BHe⁶⁺ at a bond length of 4, 4fπ state: a lower bound for an excited state, by cutting at its nodes

An electron moves around two fixed nuclei on the z axis: A, of charge 5, at z = −2, and B, of charge 2, at z = 2. The boron nucleus is A, not B. The electron's distances are a from A and b from B. In atomic units, without the constant Coulomb energy between A and B,
  H = −∇²/2 + V, with V = −5/a − 2/b.
Use the prolate spheroidal coordinates λ = (a + b)/4 and μ = (a − b)/4, and let p = λ² − μ², so that λ ≥ 1, −1 ≤ μ ≤ 1 and V = 3μ/(2p) − 7λ/(2p). The eigenfunctions with angular momentum 1 about the axis can be taken to be (x + iy) times a function of λ times a function of μ. E is the energy of the one with no nodes in λ and two nodes in μ, named here by its united-atom limit. Numerically, E ≈ −1.59668 (computed). The task is to prove E ≥ −1.6 without a basis set.

With the factor x + iy taken out, 8p(H + 1.6) acts as the sum of
  L = −(λ² − 1)∂²/∂λ² − 4λ∂/∂λ + 12.8λ² − 28λ and
  M = −(1 − μ²)∂²/∂μ² + 4μ∂/∂μ + 12μ − 12.8μ².
Let F be L's eigenvalue with no nodes, and G be M's with two nodes. If −1.6 is replaced by a higher energy, F + G falls, because p > 0, and it vanishes at E. So the claim is that F + G ≥ 0. Numerically F ≈ −5.5734 and G ≈ 5.6157, so the two lower bounds can afford to lose 0.0423 between them.

To bound an eigenvalue with n nodes, cut the range at any n points. Vanishing there is n conditions, so by the min–max principle the eigenvalue is at least the lowest of the pieces' own lowest eigenvalues, for functions that vanish at the cuts. Nothing is lost if the cuts are at the true nodes. By Barta's inequality, a piece's lowest eigenvalue is at least the infimum of w = Lφ/φ, or Mφ/φ, for any smooth φ that is positive inside it. Take φ to be exp(−S) times a factor that vanishes at the cuts, with separate coefficients in S on each piece. Each round works on one variable, and first tries moving its cuts, if any are free to move. If there are none, or that wins back too little of the loss, it adds a term instead. The terms to try are drawn at random from a short list, with some constants sized from the computed mean of λ. They are judged by the total over the pieces, since moving the cuts can share out a gain. Optimized values are only computed. The losses come from the printed numbers, as does the final percentage, which is rounded up.

λ needs no cut.
On λ ≥ 1, with φ = exp(−αλ),
  w = −α²(λ² − 1) + (4α − 28)λ + 12.8λ².
The best choice is α ≈ 2.60, for which inf w ≈ −6.06.

First cut μ at the nodes of the united atom's spherical harmonic, μ = −0.45 and 0.45. With only μ in S, some piece has no bound (computed), so include μ² too.
On −1 ≤ μ ≤ −0.45, with φ = (−0.45 − μ) exp(−αμ − βμ²),
  w = 2β(1 − μ²) + (12 − 4α)μ − (8β + 12.8)μ² − 2α(1 − μ²)/(−0.45 − μ) − 4μ/(−0.45 − μ) − 4βμ(1 − μ²)/(−0.45 − μ) − (1 − μ²)(α + 2βμ)².
The best choice is α ≈ 0.112 and β ≈ −1.12, for which inf w ≈ −8.6.
On −0.45 ≤ μ ≤ 0.45, with φ = (0.45 + μ)(0.45 − μ) exp(−αμ − βμ²),
  w = 2β(1 − μ²) + (12 − 4α)μ − (8β + 12.8)μ² − (10μ² − 2)/((0.45 + μ)(0.45 − μ)) − 4αμ(1 − μ²)/((0.45 + μ)(0.45 − μ)) − 8βμ²(1 − μ²)/((0.45 + μ)(0.45 − μ)) − (1 − μ²)(α + 2βμ)².
The best choice is α ≈ 0.389 and β ≈ −0.452, for which inf w ≈ 8.6.
On 0.45 ≤ μ ≤ 1, with φ = (μ − 0.45) exp(−αμ − βμ²),
  w = 2β(1 − μ²) + (12 − 4α)μ − (8β + 12.8)μ² + 2α(1 − μ²)/(μ − 0.45) + 4μ/(μ − 0.45) + 4βμ(1 − μ²)/(μ − 0.45) − (1 − μ²)(α + 2βμ)².
The best choice is α ≈ −0.758 and β ≈ −0.211, for which inf w ≈ 11.2.

Round 1. The bounds lose 0.49 on F and 14 on G, so work on G. The lowest piece is −1 ≤ μ ≤ −0.45. A piece's level rises as it shrinks, so adjust the cuts numerically, towards equal bounds. Rounded, the new cuts are at μ = −0.7603 and −0.0526, and inf w on the pieces is 5.485, 5.481 and 5.482.

Round 2. The bounds lose 0.49 on F and 0.13 on G, so work on F. The best S is about 2.6λ, for which w is −4.80, −5.91, −5.35, 12.29 and 107.87 at λ = 1, 1.3, 1.8, 3.2 and 5.8. Try another term in S:
  term | inf w
  1/(2 + λ) | −5.5852
  1/λ | −5.7088
  1/(1 + λ) | −5.6048
Keep 1/(2 + λ), so that S = αλ + β/(2 + λ).

Round 3. The bounds lose 0.012 on F and 0.13 on G, so work on G. An attempt to move the cuts gains little. The piece whose bound is furthest below its own computed level is −0.0526 ≤ μ ≤ 1, where the best S is about 0.599μ − 0.61μ², for which w is 21.20, 6.18, 5.50, 5.56 and 5.53 at μ = 0, 0.2, 0.5, 0.7 and 0.9. Try another term in S:
  term | inf w on each piece
  μ⁴ | 5.507, 5.586, 5.569
  1/(2 + μ) | 5.506, 5.583, 5.609
  ln(2 + μ) | 5.507, 5.591, 5.604
  μ³ | 5.507, 5.616, 5.589
Keep μ³, which has the highest total, so that S = αμ + βμ² + γμ³.

Round 4. The bounds lose 0.012 on F and 0.11 on G, so work on G. The lowest piece is −1 ≤ μ ≤ −0.7603. A piece's level rises as it shrinks, so adjust the cuts numerically, towards equal bounds. Rounded, the new cuts are at μ = −0.76096 and −0.05332, and inf w on the pieces is 5.584, 5.584 and 5.584.

Round 5. The bounds lose 0.012 on F and 0.032 on G, so work on G. An attempt to move the cuts gains little. The piece whose bound is furthest below its own computed level is −0.05332 ≤ μ ≤ 1, where the best S is about 0.2932μ − 0.213μ² − 0.19μ³, for which w is 10.486, 5.641, 5.620, 5.591 and 5.641 at μ = 0, 0.2, 0.5, 0.7 and 0.9. Try another term in S:
  term | inf w on each piece
  ln(1 + μ²) | 5.586, 5.584, 5.603
  ln(2 − μ) | 5.586, 5.590, 5.609
  ln(2 + μ) | 5.586, 5.591, 5.625
  μ⁴ | 5.586, 5.591, 5.619
Keep ln(2 + μ), which has the highest total, so that S = αμ + βμ² + γμ³ + δ ln(2 + μ).

Round 6. The bounds lose 0.012 on F and 0.030 on G, so work on G. The lowest piece is −1 ≤ μ ≤ −0.76096. A piece's level rises as it shrinks, so adjust the cuts numerically, towards equal bounds. Rounded, the new cuts are at μ = −0.76121 and −0.05485, and inf w on the pieces is 5.6148, 5.6156 and 5.6153.

The bounds are now about −5.5852 and 5.6148, whose sum is safely positive. So it is enough to prove F ≥ −5.6 and G ≥ 5.6. On each piece, try subsets of the terms, and keep the fewest that leave room for rounding. Round their coefficients one at a time, optimizing the rest again. With these rounded coefficients, each piece's inequality is one for a polynomial on an interval, and is proved by Bernstein subdivision:
  λ ≥ 1: φ = exp(−S) with S = 3.41λ + 9/(2 + λ) gives w ≥ −5.6
  −1 ≤ μ ≤ −0.76121: φ = (−0.76121 − μ) exp(−S) with S = −1.224μ³ + 7.1 ln(2 + μ) gives w ≥ 5.6
  −0.76121 ≤ μ ≤ −0.05485: φ = (0.76121 + μ)(−0.05485 − μ) exp(−S) with S = 1.457μ − 0.635μ² − 0.126μ³ gives w ≥ 5.6
  −0.05485 ≤ μ ≤ 1: φ = (0.05485 + μ) exp(−S) with S = 13.15μ − 3.07μ² + 0.33μ³ − 26 ln(2 + μ) gives w ≥ 5.6
Hence F + G ≥ 0, and E ≥ −1.6, which is within 0.21% of the computed E.